CH₂⁷⁺ as a right-angled triangle: a lower bound from the local energy, built term by term

An electron moves around these fixed nuclei, with positions (x, y, z) in bohr:
  1: charge 6 at (−0.001, −0.001, 0)
  2: charge 1 at (0.199, −0.001, 0)
  3: charge 1 at (−0.001, 0.279, 0)
E is the ground-state energy. In atomic units, without the constant repulsion between the nuclei, H = −∇²/2 + V, where V is the sum over the nuclei of −(charge)/(distance from the nucleus). Write Δ for ∇².
A variational calculation with many Gaussians gives E ≈ −25.537 (computed). The task is to prove a lower bound without a basis set.

Terms that are alike share a coefficient, and are written as sums:
  Σ_A is over nucleus 1
  Σ_B is over nucleus 2
  Σ_C is over nucleus 3
  Σ_K is over the pair (1, 2), 0.20 apart
  Σ_L is over the pair (1, 3), 0.28 apart
  Σ_M is over the pair (2, 3), 0.34 apart
  Σ_T is over the triple (1, 2, 3)
Inside a sum, a, b and d are the electron's distances from the first, second and third nucleus. So |∇a| = 1 and Δa = 2/a, and c = ∇a·∇b is the cosine of the angle between the directions to the two nuclei. Also r² = x² + y² + z².

The local energy of φ = exp(−S) is
  W = Hφ/φ = V + ΔS/2 − |∇S|²/2.
For any state ψ, integration by parts gives ⟨ψ|H − W|ψ⟩ = ∫|∇ψ − ψ∇φ/φ|²/2 ≥ 0, so E ≥ inf W (Barta's inequality). Here S must be finite inside the region. It may have cusps, but no kink across a surface, which would add a delta function to W. W is concave in the coefficients of S, so optimizing them is a convex problem with one constraint for each configuration, and only a few constraints are active. Adding a multiple of f to S changes W at the rate Δf/2 − ∇S·∇f. It can raise the best bound by at most its coefficient times the sum of these rates, weighted by the active constraints' Lagrange multipliers. Limits are for ε → 0⁺. Where W diverges, the constraint is that its leading coefficient is not negative, and the rates are those of that coefficient. The rates use the printed coefficients. Multipliers and optimized values are only computed. The multipliers add up to 1, apart from those where W diverges, and negligible ones are left out. “Proved” means that W ≥ the bound was verified for all configurations by interval arithmetic on boxes, with 1/r as a coordinate far away, and with each pole bounded through its coefficient. Proved bounds are rounded down, and the gaps and their percentages come from the bounds and E as printed.

Start with S = α Σ_A(a) + β Σ_B(a) + γ Σ_C(a), a product of orbitals on all the nuclei. W's poles at the nuclei must not be negative, so α ≥ 6, β ≥ 1 and γ ≥ 1. But far away all the ∇a are parallel, so |∇S|² tends to at least 64, and the best bound is only −32. S needs each cusp only near its own nucleus.

Each new term comes from a scan of simple ones, with additive constants sized from the variational calculation. Every candidate in turn is added, with all the coefficients roughly optimized, and one is picked by how close its bound comes to the computed E, with a penalty for a long formula. The other candidates shown are sampled afterwards, favouring those that gain, but leaving out any that beat it or nearly tie. Pairs of the candidates shown are tried too, though some may be skipped. A pair is kept only if it looks clearly better than those tried that include the term picked and have no tiny coefficient. The search also tries dropping a term that it added earlier. These tries are reported only when they are adopted.

Round 1. About 320 candidates are tried for a term δf, including these:
  f = z²/(0.01 + r²), Δf = 2/(0.01 + r²) − 14z²/(0.01 + r²)² + 8r²z²/(0.01 + r²)³.
  f = ln(0.03 Σ_A(exp(−5a)) + Σ_B(exp(−5a)) + Σ_C(exp(−5a))).
  f = ln(Σ_A(exp(−5a)) + Σ_B(exp(−5a)) + 0.7 Σ_C(exp(−5a))).
  f = x²y²/(0.05 + r²)³, Δf = 2x²/(0.05 + r²)³ + 2y²/(0.05 + r²)³ − 66x²y²/(0.05 + r²)⁴ + 48r²x²y²/(0.05 + r²)⁵.
  f = Σ_M(1/(0.1 + ab)), Δf = Σ_M(−2a/(b(0.1 + ab)²) − 2b/(a(0.1 + ab)²) − 2c/(0.1 + ab)² + 2a²/(0.1 + ab)³ + 2b²/(0.1 + ab)³ + 4abc/(0.1 + ab)³).
  f = ln(10 Σ_A(exp(−5a)) + Σ_B(exp(−5a)) + Σ_C(exp(−5a))).
With all the coefficients optimized again:
  f | best δ | bound
  z²/(0.01 + r²) | no gain (meaning under about 1% of what is left to gain)
  ln(0.03 Σ_A(exp(−5a)) + Σ_B(exp(−5a)) + Σ_C(exp(−5a))) | −0.22 | −28.0
  ln(Σ_A(exp(−5a)) + Σ_B(exp(−5a)) + 0.7 Σ_C(exp(−5a))) | −0.26 | −26.5
  x²y²/(0.05 + r²)³ | no gain
  Σ_M(1/(0.1 + ab)) | −0.048 | −30.0
  ln(10 Σ_A(exp(−5a)) + Σ_B(exp(−5a)) + Σ_C(exp(−5a))) | −0.78 | −26.1
Keep ln(10 Σ_A(exp(−5a)) + Σ_B(exp(−5a)) + Σ_C(exp(−5a))), so that S = α Σ_A(a) + β Σ_B(a) + γ Σ_C(a) + δ ln(10 Σ_A(exp(−5a)) + Σ_B(exp(−5a)) + Σ_C(exp(−5a))).
With δ = −0.8, γ = 0.23, β = 0.32 and α = 2.32, E ≥ −26.1 is proved, which leaves a gap of 0.56 to the computed E.
At the optimum, the active constraints are:
  (1) (0.17, 0.14, 0.1), 0.18 from nucleus 2: multiplier 0.58
  (2) (−0.08, −0.07, 0), 0.10 from nucleus 1: multiplier 0.42

Round 2. About 290 candidates are tried for a term ηf, including these:
  f = Σ_T(ln(a + b + d)).
  f = Σ_A(1/(0.01 + a²)), Δf = Σ_A(8a²/(0.01 + a²)³ − 6/(0.01 + a²)²).
  f = ln(Σ_A(exp(−3a)) + Σ_B(exp(−3a)) + 0.03 Σ_C(exp(−3a))).
  f = xy/(0.01 + r²), Δf = 8r²xy/(0.01 + r²)³ − 14xy/(0.01 + r²)².
With all the coefficients optimized again:
  f | rates at (1), (2) | weighted sum | best η | bound
  Σ_T(ln(a + b + d)) | −2.0, −9.7 | −5.2 | −0.061 | −25.85
  Σ_A(1/(0.01 + a²)) | 720, 1200 | 920 | 0.000047 | −26.06
  ln(Σ_A(exp(−3a)) + Σ_B(exp(−3a)) + 0.03 Σ_C(exp(−3a))) | 0.63, −2.2 | −0.56 | −0.10 | −26.06
  xy/(0.01 + r²) | −20, −76 | −44 | −0.0017 | −26.03
Keep Σ_T(ln(a + b + d)), so that S = α Σ_A(a) + β Σ_B(a) + γ Σ_C(a) + δ ln(10 Σ_A(exp(−5a)) + Σ_B(exp(−5a)) + Σ_C(exp(−5a))) + η Σ_T(ln(a + b + d)).
With η = −0.06, δ = −0.66, γ = 0.33, β = 0.458 and α = 3.02, E ≥ −25.87 is proved, which leaves a gap of 0.33.
At the optimum, the active constraints are:
  (1) (−0.13, −0.11, 0), 0.17 from nucleus 1: multiplier 0.61
  (2) (0.11, 0.15, 0), 0.17 from nucleus 3: multiplier 0.22
  (3) (0.16, 0.1, 0), 0.11 from nucleus 2: multiplier 0.17
  (4) (ε − 0.001, −0.001, 0), on nucleus 1: εW → α − 4.71δ + 2.08η − 6 (to three digits), multiplier 0.75

Round 3. About 290 candidates are tried for a term ζf, including these:
  f = Σ_L(ln(0.05 + ab)), Δf = Σ_L(2a/(b(0.05 + ab)) + 2b/(a(0.05 + ab)) + 2c/(0.05 + ab) − a²/(0.05 + ab)² − b²/(0.05 + ab)² − 2abc/(0.05 + ab)²).
  f = Σ_M(1/(a + b)), Δf = Σ_M(−2/(a(a + b)²) − 2/(b(a + b)²) + 4(1 + c)/(a + b)³).
  f = Σ_L(ln(0.01 + ab)), Δf = Σ_L(2a/(b(0.01 + ab)) + 2b/(a(0.01 + ab)) + 2c/(0.01 + ab) − a²/(0.01 + ab)² − b²/(0.01 + ab)² − 2abc/(0.01 + ab)²).
  f = Σ_K(ab/(0.5 + a + b)), Δf = Σ_K(2a/(b(0.5 + a + b)) + 2b/(a(0.5 + a + b)) + 2c/(0.5 + a + b) − 2a(2 + c)/(0.5 + a + b)² − 2b(2 + c)/(0.5 + a + b)² + 4ab(1 + c)/(0.5 + a + b)³).
With all the coefficients optimized again:
  f | rates at (1), (2), (3), (4) | weighted sum | best ζ | bound
  Σ_L(ln(0.05 + ab)) | −11.8, 9.26, 1.31, 5.60 | −0.74 | no gain
  Σ_M(1/(a + b)) | 19, −88, −90, 0 | −23 | −0.0066 | −25.75
  Σ_L(ln(0.01 + ab)) | −26, 11, −5.1, 28 | 6.7 | no gain
  Σ_K(ab/(0.5 + a + b)) | −0.47, 0.43, 1.3, 0.29 | 0.25 | 0.39 | −25.78
Keep Σ_M(1/(a + b)), so that S = α Σ_A(a) + β Σ_B(a) + γ Σ_C(a) + δ ln(10 Σ_A(exp(−5a)) + Σ_B(exp(−5a)) + Σ_C(exp(−5a))) + η Σ_T(ln(a + b + d)) + ζ Σ_M(1/(a + b)).
With ζ = −0.007, η = −0.077, δ = −0.77, γ = 0.314, β = 0.416 and α = 2.535, E ≥ −25.76 is proved, which leaves a gap of 0.22.
At the optimum, the active constraints are:
  (1) (0.179, 0.15, 0.129), 0.20 from nucleus 2: multiplier 0.55
  (2) (−0.15, −0.14, 0), 0.20 from nucleus 1: multiplier 0.2
  (3) (0.17, −0.26, 0), 0.26 from nucleus 2: multiplier 0.14
  (4) (0.08, 0.11, 0), 0.14 from nucleus 1: multiplier 0.11
  (5) (ε − 0.001, −0.001, 0), on nucleus 1: εW → α − 4.71δ + 2.08η − 6 (to three digits), multiplier 2.1

Round 4. About 290 candidates are tried for a term κf, including these:
  f = Σ_L(a/(a + b)), Δf = Σ_L(2/(a(a + b)) − 2(2 + c)/(a + b)² − 2a/(b(a + b)²) + 4a(1 + c)/(a + b)³).
  f = Σ_L((a − b)⁴), Δf = Σ_L(8(a − b)³/a − 8(a − b)³/b + 24(1 − c)(a − b)²).
  f = Σ_T(abd/(a + b + d)²).
  f = Σ_K(b/(0.2 + a)), Δf = Σ_K(2/(b(0.2 + a)) − 2b/(a(0.2 + a)²) − 2c/(0.2 + a)² + 2b/(0.2 + a)³).
  f = Σ_K(a/(a + b)), Δf = Σ_K(2/(a(a + b)) − 2(2 + c)/(a + b)² − 2a/(b(a + b)²) + 4a(1 + c)/(a + b)³).
With all the coefficients optimized again:
  f | rates at (1), (2), (3), (4), (5) | weighted sum | best κ | bound
  Σ_L(a/(a + b)) | −3.3, −1.9, −1.4, −8.2, 3.6 | 4.3 | 0.012 | −25.714
  Σ_L((a − b)⁴) | 0.00092, −0.027, −0.061, 0.047, −0.088 | −0.19 | −0.23 | −25.717
  Σ_T(abd/(a + b + d)²) | −0.32, −0.40, −0.38, −0.47, 0.24 | 0.14 | 0.15 | −25.734
  Σ_K(b/(0.2 + a)) | 2.5, −4.8, −0.84, 16, −5.0 | −8.4 | −0.012 | −25.687
  Σ_K(a/(a + b)) | −2.0, −1.6, −0.70, −6.0, 5.0 | 8.3 | 0.0079 | −25.706
Keep Σ_K(b/(0.2 + a)), so that S = α Σ_A(a) + β Σ_B(a) + γ Σ_C(a) + δ ln(10 Σ_A(exp(−5a)) + Σ_B(exp(−5a)) + Σ_C(exp(−5a))) + η Σ_T(ln(a + b + d)) + ζ Σ_M(1/(a + b)) + κ Σ_K(b/(0.2 + a)).
With κ = −0.012, ζ = −0.01, η = −0.086, δ = −0.67, γ = 0.33, β = 0.47 and α = 2.965, E ≥ −25.692 is proved, which leaves a gap of 0.16.
At the optimum, the active constraints with the largest multipliers, apart from those where W diverges, are:
  (1) (−0.26, 0.19, 0), 0.27 from nucleus 3: multiplier 0.32
  (2) (0.25, 0.19, 0), 0.20 from nucleus 2: multiplier 0.3
  (3) (−0.06, −0.06, 0), 0.083 from nucleus 1: multiplier 0.16
  (4) (0.08, 0.05, 0), 0.096 from nucleus 1: multiplier 0.15

Round 5. About 280 candidates are tried for a term νf, including these:
  f = ln(2 Σ_A(exp(−8a)) + Σ_B(exp(−8a)) + Σ_C(exp(−8a))).
  f = z²/√(0.01 + r²), Δf = −7z²/((0.01 + r²)√(0.01 + r²)) + 3r²z²/((0.01 + r²)²√(0.01 + r²)) + 2/√(0.01 + r²).
  f = Σ_C(a²/(0.2 + a)), Δf = Σ_C(6/(0.2 + a) − 6a/(0.2 + a)² + 2a²/(0.2 + a)³).
  f = (x³ − 3xy²)/(0.01 + r²)³, Δf = −54x³/(0.01 + r²)⁴ + 162xy²/(0.01 + r²)⁴ + 48r²x³/(0.01 + r²)⁵ − 144r²xy²/(0.01 + r²)⁵.
  f = Σ_M(ln(0.1 + (a − b)²)), Δf = Σ_M(4(a − b)/(a(0.1 + (a − b)²)) − 4(a − b)/(b(0.1 + (a − b)²)) + 4(1 − c)/(0.1 + (a − b)²) + 8(a − b)²(c − 1)/(0.1 + (a − b)²)²).
  f = z²/(0.05 + r²), Δf = 2/(0.05 + r²) − 14z²/(0.05 + r²)² + 8r²z²/(0.05 + r²)³.
With all the coefficients optimized again:
  f | best ν | bound
  ln(2 Σ_A(exp(−8a)) + Σ_B(exp(−8a)) + Σ_C(exp(−8a))) | no gain
  z²/√(0.01 + r²) | 0.011 | −25.649
  Σ_C(a²/(0.2 + a)) | 0.076 | −25.669
  (x³ − 3xy²)/(0.01 + r²)³ | no gain
  Σ_M(ln(0.1 + (a − b)²)) | no gain
  z²/(0.05 + r²) | 0.0044 | −25.651
Keep z²/√(0.01 + r²), so that S = α Σ_A(a) + β Σ_B(a) + γ Σ_C(a) + δ ln(10 Σ_A(exp(−5a)) + Σ_B(exp(−5a)) + Σ_C(exp(−5a))) + η Σ_T(ln(a + b + d)) + ζ Σ_M(1/(a + b)) + κ Σ_K(b/(0.2 + a)) + νz²/√(0.01 + r²).
With ν = 0.01, κ = −0.013, ζ = −0.009, η = −0.082, δ = −0.67, γ = 0.329, β = 0.47 and α = 2.9533, E ≥ −25.653 is proved, which leaves a gap of 0.12.

In all, S = 2.9533 Σ_A(a) + 0.47 Σ_B(a) + 0.329 Σ_C(a) − 0.67 ln(10 Σ_A(exp(−5a)) + Σ_B(exp(−5a)) + Σ_C(exp(−5a))) − 0.082 Σ_T(ln(a + b + d)) − 0.009 Σ_M(1/(a + b)) − 0.013 Σ_K(b/(0.2 + a)) + 0.01z²/√(0.01 + r²)
gives E ≥ −25.653. The gap is 0.45% of the binding energy, −E.